Rydberg blockade on a 12-site patch of the triangular lattice, at detuning Δ = 1

12 atoms sit on a triangular grid of spacing 1 (dots are empty):
   .   1   .   .   .
 2   3   4   5   6
   7   8   9  10  11
 .   .   .  12   .
A radius of 1.9 blockades 34 pairs. No such pair may be doubly excited. In units of half the Rabi frequency, H = −Σ σˣᵢ − Δk on the allowed configurations, where k counts excited atoms and Δ = 1. Bound the lowest energy E₀.

Bounds, including those on Hψ/ψ, ⟨k⟩ and the cliques' levels, are rounded outwards (lower ones down, upper ones up). Widths come from the printed bounds.

Keeping the blockade only inside the cliques {1,2,3,8}, {4,7}, {5,10,11,12}, {6,9} enlarges the space, which can only lower the energy. Each clique is then a superatom whose drive grows as √size, with lowest level −(1 + √(1 + 4×4))/2 > −2.562 and −(1 + √(1 + 4×2))/2 = −2, so E₀ ≥ −2×2.562 − 2×2 = −9.124.

Off-diagonal elements are ≤ 0, so E₀ ≥ min Hψ/ψ for any ψ > 0 (Barta). The N(k) configurations with k excitations leave at most F(k) atoms free to be excited. Take ψ = 0.77ᵏ. Then Hψ/ψ (last column) is lowest for an excited set that leaves the most free:
k | N | such a set | its free atoms | F | −k/0.77 − k − 0.77F ≥
0 | 1 | {} | {1…12} | 12 | −9.24
1 | 12 | {2} | {4,5,6,9,10,11,12} | 7 | −7.69
2 | 32 | {1,7} | {6,9,10,11,12} | 5 | −8.45
3 | 16 | {1,6,7} | {12} | 1 | −7.67
4 | 3 | {1,6,7,12} | {} | 0 | −9.2
So this ψ gives E₀ ≥ −9.24. From above, ψ = 0.75ᵏ weights the rows by N×0.5625ᵏ ≈ 1, 6.75, 10.1, 2.85, 0.300. The unrounded weights give ⟨k⟩ ≥ 1.747, so E₀ ≤ −(1 + 2/0.75)⟨k⟩ ≤ −6.40.

Now let ψ be any function of k. Barta gives E₀ ≥ −8.12 if every ratio r(k) = ψ(k+1)/ψ(k) has F(k)r(k) ≤ 8.12 − k − k/r(k−1). Rounding each down:
  r(0) = 8.12/12 → 0.676
  r(1) = (8.12 − 1 − 1/0.676)/7 → 0.805
  r(2) = (8.12 − 2 − 2/0.805)/5 → 0.727
  r(3) = (8.12 − 3 − 3/0.727)/1 → 0.993
and finally 8.12 − 4 − 4/0.993 ≈ 0.092 ≥ 0. This is a tridiagonal eigenproblem with squared off-diagonals (k+1)F(k) = 12, 14, 15, 4. Rayleigh's upper bound replaces F(k) by its mean (k+1)N(k+1)/N(k), giving 12, 2²×32/12 ≈ 10.7, 3²×16/32 ≈ 4.50, 4²×3/16 ≈ 3.00.

Or each excited atom brings its own factor:
atoms | neighbours | factor | true occupation ≈
2, 11 | 2: {1,3,7,8} | 0.9 | 0.16
6, 7 | 6: {5,9,10,11} | 0.9 | 0.42
1, 12 | 1: {2,3,4,5,8} | 0.9 | 0.42
3, 10 | 3: {1,2,4,7,8,9} | 0.31 | 0.02
4, 9 | 4: {1,3,5,7,8,9,10} | 0.9 | 0.14
5, 8 | 5: {1,4,6,8…12} | 0.31 | 0.01
Of the 64 configurations, none is worse than the first of these three:
  {3,5} excited, none free: −2 − 2/0.31 ≥ −8.452
  {3,10} excited, none free: −2 − 2/0.31 ≥ −8.452
  {1,7,10} excited, none free: −3 − 2/0.9 − 1/0.31 ≥ −8.449
So E₀ ≥ −8.452, against −9.24 with one factor.

Barta's and Rayleigh's bounds, each optimized separately, with parameters counted after symmetry and widths relative to the 3.0162 that driving provably gains below −4:
  ψ(k), from the two tridiagonal eigenvalues (4 parameters): [−8.1110, −6.6199], 49%
  a factor per excited atom (6 parameters): [−8.4434, −6.8903], 51%
  × a function of k (9 parameters): [−7.7531, −6.9422], 27%
  × a factor per free atom (15 parameters): [−7.0959, −7.0091], 2.9%
  × pair factors at distance 2 in the blockade graph (26 parameters): [−7.0509, −7.0146], 1.2%
  eigenvector (all 64 configurations): [−7.0163, −7.0162]

Eigenvectors also give E₀ ≥ −6.4629 at Δ = 0.75 and −7.6389 at 1.25. By concavity in Δ, the ground state's ⟨k⟩ lies between 4(7.0162 − 6.4629) = 2.2132 and 4(7.6389 − 7.0162) = 2.4908.